Ground-state bootstrap of an anharmonic well in a magnetic field

A spinless particle of unit mass and charge moves in ℝ³, with ħ = 1, in a uniform field B = 3 along z. H = ½(p − A)² + V, with A = ½B(−y, x, 0) and
  V = 0.5(x² − 1)² + (y − x²/4)² + 0.5z² + x²z².
Bound the ground energy E₀ on both sides.

Bounds, including those on trial energies, are rounded outwards (lower ones down, upper ones up). Widths, growth factors and percentages come from the printed numbers, and keep two significant digits.

Expanded,
  H = 0.5p_x² + 0.5p_y² + 0.5p_z² − 1.5xp_y + 1.5yp_x + 0.5625x⁴ + x²z² − 0.5x²y + 0.125x² + 2.125y² + 0.5z² + 0.5.
Means are averaged over the symmetries z → −z; x → −x with complex conjugation. The equations of motion are
  i[H, x] = p_x + 1.5y
  i[H, y] = p_y − 1.5x
  i[H, z] = p_z
  i[H, p_x] = 1.5p_y − 2.25x³ − 2xz² + xy − 0.25x
  i[H, p_y] = −1.5p_x + 0.5x² − 4.25y
  i[H, p_z] = −2x²z − z
and stationarity gives
  O = x: ⟨p_x⟩ + 1.5⟨y⟩ = 0
  O = p_y: −1.5⟨p_x⟩ + 0.5⟨x²⟩ − 4.25⟨y⟩ = 0
  O = xy: ⟨xp_y⟩ + ⟨yp_x⟩ − 1.5⟨x²⟩ + 1.5⟨y²⟩ = 0
  O = xp_x: ⟨p_x²⟩ + 1.5⟨xp_y⟩ + 1.5⟨yp_x⟩ − 2.25⟨x⁴⟩ − 2⟨x²z²⟩ + ⟨x²y⟩ − 0.25⟨x²⟩ = 0
  O = yp_y: ⟨p_y²⟩ − 1.5⟨xp_y⟩ − 1.5⟨yp_x⟩ + 0.5⟨x²y⟩ − 4.25⟨y²⟩ = 0
No operator lowers the ground energy, so ⟨O†[H, O]⟩ ≥ 0:
  O = x − iy: −⟨xp_y⟩ + ⟨yp_x⟩ + 1.5⟨x²⟩ + 1.5⟨y²⟩ + 1 ≥ 0
  O = p_x + ip_y: −1.5⟨p_x²⟩ − 1.5⟨p_y²⟩ + 2.25⟨x³p_y⟩ + 2⟨xz²p_y⟩ + 0.5⟨x²p_x⟩ − ⟨xyp_y⟩ + 0.25⟨xp_y⟩ − 4.25⟨yp_x⟩ + 3.375⟨x²⟩ + ⟨z²⟩ − 0.5⟨y⟩ + 2.25 ≥ 0
  O = p_x − ip_y: 1.5⟨p_x²⟩ + 1.5⟨p_y²⟩ − 2.25⟨x³p_y⟩ − 2⟨xz²p_y⟩ − 0.5⟨x²p_x⟩ + ⟨xyp_y⟩ − 0.25⟨xp_y⟩ + 4.25⟨yp_x⟩ + 3.375⟨x²⟩ + ⟨z²⟩ − 0.5⟨y⟩ + 2.25 ≥ 0
  O = p_x − ix: −⟨p_x²⟩ + 1.5⟨xp_y⟩ − 1.5⟨yp_x⟩ − 2.25⟨x⁴⟩ − 2⟨x²z²⟩ + ⟨x²y⟩ + 3.125⟨x²⟩ + ⟨z²⟩ − 0.5⟨y⟩ + 0.625 ≥ 0
  O = p_z − iz: −⟨p_z²⟩ − 2⟨x²z²⟩ + ⟨x²⟩ − ⟨z²⟩ + 1 ≥ 0
Products of x and p are Weyl-ordered.

The lowest Landau level and V ≥ 0 give E₀ ≥ 1.5. With mixed moments, H equals 2.14 + x²z² + Σ v†Gv, where the positive pivots of G's Gaussian elimination show that it is a sum of squares:
  v = (ip_y, p_x, y, x², ix, 1), G = [0.5, 0.437, 0.996, −0.085, −0.75, 0; 0.437, 0.5, 0.75, 0, −0.713, 0; 0.996, 0.75, 2.125, −0.25, −1.44, 0; −0.085, 0, −0.25, 0.5625, 0.091, −0.515; −0.75, −0.713, −1.44, 0.091, 1.155, 0; 0, 0, 0, −0.515, 0, 0.566], pivots ≈ 0.50, 0.12, 0.018, 0.50, 7.7×10⁻⁴, 0.032
    v†Gv = 0.5p_x² + 0.5p_y² − 1.5xp_y + 1.5yp_x + 0.5625x⁴ − 0.5x²y + 0.125x² + 2.125y² − 1.143
  v = (ip_z, z), G = [0.5, 0.497; 0.497, 0.5], pivots ≈ 0.50, 0.0060
    v†Gv = 0.5p_z² + 0.5z² − 0.497
So E₀ ≥ 2.14.

By themselves, squares O†O with O above weight 2 add nothing, since their leading terms can't cancel. They count in the rows that impose both ⟨O†O⟩ ≥ 0 and ⟨O†[H, O]⟩ ≥ 0. The weights are 1 for x and z and 2 for y and each momentum. The table has the least and greatest ⟨H⟩ that the constraints allow, for all O up to a weight, from exactly checked semidefinite duals. The width between them is relative to E₀ − min V ≈ 2.72.

constraints | free moments | lower | upper | width | seconds
squares only | 18 | 2.18 | none | — | 0.04
both, weight 2 | 10 | 2.18 | 3.14 | 0.35 | 0.06
both, weight 3 | 30 | 2.711 | 2.814 | 0.038 | 0.1
both, weight 4 | 65 | 2.72299 | 2.7251 | 7.8×10⁻⁴ | 2
both, weight 5 | 139 | 2.7231634 | 2.723237 | 2.7×10⁻⁵ | 19
both, weight 6 | 239 | 2.72316654 | 2.72316659 | 1.8×10⁻⁸ | 190

A trial state with 24 oscillator states a mode gives E₀ ≤ 2.72316657. With constraints left out at weight 4, each bound's distance from the opposite end of the best interval, [2.72316654, 2.72316657], grows by the factor in brackets:

restriction | lower | upper
momenta appear in no product | 2.686 (×210) | 2.99 (×140)
no product of two momenta | 2.7206 (×15) | 2.737 (×7.2)
no O above weight 2 mixes variables | 2.62 (×580) | 3.06 (×170)
⟨O†[H, O]⟩ ≥ 0 only to weight 3, stationarity kept | 2.712 (×63) | 2.804 (×42)
⟨O†O⟩ only to weight 3 | 2.7190 (×24) | 2.747 (×12)

With ⟨H⟩ at most the trial state's energy, the constraints bound other means, beside uncertified values.

mean of | certified at weight 4 | an optimum with squares only
L = xp_y − yp_x | [0.1001, 0.1041] | 1.02
x² + y² | [0.5989, 0.6014] | 1.26
y | [0.09384, 0.09445] | 0.26
x² − y² | [0.1517, 0.1542] | 0.79
(x² + y²)² | [0.7118, 0.7159] | not fixed

The trial states (x + iy)ᵐ exp(−(x² + y²)/4v − z²/1.48) have energies
  m = 0: 0.25/v + 7569/7400 + 2.62v + 1.6875v² ≤ 2.780 at v = 0.27
  m = 1: 0.5/v − 3531/7400 + 5.24v + 5.0625v² ≤ 3.150 at v = 0.25
At B = 0, weight 4 and a trial state put the ground energy in [1.998187, 1.998209], so the diamagnetic shift is in [0.7249575, 0.7249796]. Keeping the zero-field state adds B²⟨x² + y²⟩/8 ≈ 0.966, which is 33% above the shift's upper bound. In other fields, at weight 4:

B | E₀ | ⟨xp_y − yp_x⟩
1.5 | [2.21028, 2.21078] | [0.0399, 0.0409]
4.5 | [3.3669, 3.3729] | [0.191, 0.241]
6 | [4.062, 4.074] | [0.32, 0.50]